Testing the textbook uncertainty estimate for a Coulomb potential with a 1/r⁶ core on the half-line

(a) A particle on the half-line x > 0, with ψ(0) = 0, has H = −d²/dx² + V with V = 4/x⁶ − 4/x (ħ²/2m = 1). E₀ is its lowest energy. The kinetic energy here is at least (9/4)/⟨x²⟩. Let C be the minimum over s > 0 of F = 9/(4s²) + V(s). Prove or refute the claim E₀ ≥ C.
(b) As in (a), with V = 4/x⁶ − 8/x.
(c) As in (a), with V = 4/x⁶ − 20/x.

Bounds, including those on C, are rounded outwards (lower ones down, upper ones up). Gaps and percentages come from the rounded numbers as printed.

(a) Writing ψ = xf(x) makes f a radial function in 3 dimensions, with ∇²f = f″ + 2f′/x and weight x².

Jensen's inequality would settle it if V were convex in x², but −4/x is concave in it. Here F = −4/s + 9/(4s²) + 4/s⁶, and
  s⁶(F + 208/147) = 208s⁶/147 − 4s⁵ + 9s⁴/4 + 4 = (s − 7/4)²(208s⁴/147 + 20s³/21 + 5s²/4 + 35s/24 + 245/192) + 283/3072 ≥ 0
while F(5/3) = −12/5 + 81/100 + 2916/15625 < −1.403. So C is at most that, and at least −208/147 > −1.415.

For real W(x), integrating ‖f′ + Wf‖² by parts gives H = A†A + U, with A = d/dx + W and U = V + div W − W², where div W = W′ + 2W/x (it is enough to treat f that vanish near x = 0). As A†A ≥ 0, E₀ ≥ inf U, and a number lies under U if the difference can be written with no negative term. With W = b + a/x², U = −b² + (2b − 4)/x − 2ab/x² − a²/x⁴ + 4/x⁶, and inf U is largest near a = −2.46 and b = 0.917. For W = 9/10 − 23/(10x²),
  div W = 9/(5x) and W² = 81/100 − 207/(50x²) + 529/(100x⁴)
  U = −81/100 − 11/(5x) + 207/(50x²) − 529/(100x⁴) + 4/x⁶
  x⁶(U + 29/25) = 7x⁶/20 − 11x⁵/5 + 207x⁴/50 − 529x²/100 + 4 = (x − 2)²[x(x − 2)²(7x/20 + 3/5) + (13/25)(x − 1)² + x²/50] + (147/100)(x − 8/7)² ≥ 0
so E₀ ≥ −29/25 = −1.16. That exceeds C, so the claim is true here.

Upper bound. The mean energy of any trial state is at least E₀. Take f = φ = x³ e^(−3x/2), so that f′/φ = 3/x − 3/2. Averaging over the normalized φ², ⟨xⁿ⁺¹⟩/⟨xⁿ⟩ = (n + 9)/3, so ⟨1/x⁶⟩ = 81/2240, ⟨1/x²⟩ = 9/56 and ⟨1/x⟩ = 3/8. Then
  kinetic = ⟨9/4 − 9/x + 9/x²⟩ = 9/4 − 27/8 + 81/56 = 9/28
  potential = ⟨−4/x + 4/x⁶⟩ = −3/2 + 81/560 = −759/560
and E₀ ≤ 9/28 − 759/560 = −579/560 < −1.033.

So −1.160 ≤ E₀ ≤ −1.033, a gap of 12% of the binding energy. Numerically (uncertified) E₀ ≈ −1.0968. On the same scale the lower bound misses it by 5.8%, and the upper by 5.8%. C ≈ −1.4118 lies below the numerical E₀ by 29% of that scale.

(b) Jensen's inequality would settle it if V were convex in x², but −8/x is concave in it. Here F = −8/s + 9/(4s²) + 4/s⁶, and
  s⁶(F + 1472/363) = 1472s⁶/363 − 8s⁵ + 9s⁴/4 + 4 = (s − 11/8)²(1472s⁴/363 + 104s³/33 + 13s²/4 + 143s/48 + 1573/768) + 6275/49152 ≥ 0
while F(4/3) = −6 + 81/64 + 729/1024 = −4119/1024 < −4.022. So C is at most that, and at least −1472/363 > −4.056.

With W = b + a/x², U = −b² + (2b − 8)/x − 2ab/x² − a²/x⁴ + 4/x⁶, and inf U is largest near a = −2.86 and b = 1.50. For W = 3/2 − 17/(6x²),
  div W = 3/x and W² = 9/4 − 17/(2x²) + 289/(36x⁴)
  U = −9/4 − 5/x + 17/(2x²) − 289/(36x⁴) + 4/x⁶
  x⁶(U + 99/32) = 27x⁶/32 − 5x⁵ + 17x⁴/2 − 289x²/36 + 4 = (x − 6/5)²[(x − 12/5)²(27x²/32 + 43x/40 + 89/200) + 1936x/3375 + 1207/5625] + 8x³/3375 + 2177x²/22500 ≥ 0
so E₀ ≥ −99/32 > −3.094. That exceeds C, so the claim is true here.

Upper bound. Take f = φ = x⁵ e^(−3x), so that f′/φ = 5/x − 3. Averaging over the normalized φ², ⟨xⁿ⁺¹⟩/⟨xⁿ⟩ = (n + 13)/6, so ⟨1/x⁶⟩ = 27/385, ⟨1/x²⟩ = 3/11 and ⟨1/x⟩ = 1/2. Then
  kinetic = ⟨9 − 30/x + 25/x²⟩ = 9 − 15 + 75/11 = 9/11
  potential = ⟨−8/x + 4/x⁶⟩ = −4 + 108/385 = −1432/385
and E₀ ≤ 9/11 − 1432/385 = −1117/385 < −2.901.

So −3.094 ≤ E₀ ≤ −2.901, a gap of 8.2% of the zero-point energy (2.35). Numerically (uncertified) E₀ ≈ −2.9983. On the same scale the lower bound misses it by 4.1%, and the upper by 4.1%. C ≈ −4.0365 lies below the numerical E₀ by 44% of that scale.

(c) Jensen's inequality would settle it if V were convex in x², but −20/x is concave in it. Here F = −20/s + 9/(4s²) + 4/s⁶, and
  s⁶(F + 2384/169) = 2384s⁶/169 − 20s⁵ + 9s⁴/4 + 4 = (s − 13/12)²(2384s⁴/169 + 412s³/39 + 103s²/12 + 1339s/216 + 17407/5184) + 44201/746496 ≥ 0
while F(9/8) = −160/9 + 16/9 + 1048576/531441 < −14.02. So C is at most that, and at least −2384/169 > −14.11.

With W = b + a/x², U = −b² + (2b − 20)/x − 2ab/x² − a²/x⁴ + 4/x⁶, and inf U is largest near a = −3.48 and b = 2.80. For W = 17/6 − 7/(2x²),
  div W = 17/(3x) and W² = 289/36 − 119/(6x²) + 49/(4x⁴)
  U = −289/36 − 43/(3x) + 119/(6x²) − 49/(4x⁴) + 4/x⁶
  x⁶(U + 11) = 107x⁶/36 − 43x⁵/3 + 119x⁴/6 − 49x²/4 + 4 = (x − 1)²[(x − 2)²(107x²/36 + 7x/2 + 7/36) + 2(x − 7/6)² + 11/72] + (9/8)(x − 5/9)² ≥ 0
so E₀ ≥ −11. That exceeds C, so the claim is true here.

Upper bound. Take f = φ = x⁷ e^(−6x), so that f′/φ = 7/x − 6. Averaging over the normalized φ², ⟨xⁿ⁺¹⟩/⟨xⁿ⟩ = (n + 17)/12, so ⟨1/x⁶⟩ = 2592/5005, ⟨1/x²⟩ = 3/5 and ⟨1/x⟩ = 3/4. Then
  kinetic = ⟨36 − 84/x + 49/x²⟩ = 36 − 63 + 147/5 = 12/5
  potential = ⟨−20/x + 4/x⁶⟩ = −15 + 10368/5005 = −64707/5005
and E₀ ≤ 12/5 − 64707/5005 = −10539/1001 < −10.52.

So −11.00 ≤ E₀ ≤ −10.52, a gap of 8.9% of the zero-point energy (5.37). Numerically (uncertified) E₀ ≈ −10.699. On the same scale the lower bound misses it by 5.6%, and the upper by 3.3%. C ≈ −14.070 lies below the numerical E₀ by 63% of that scale.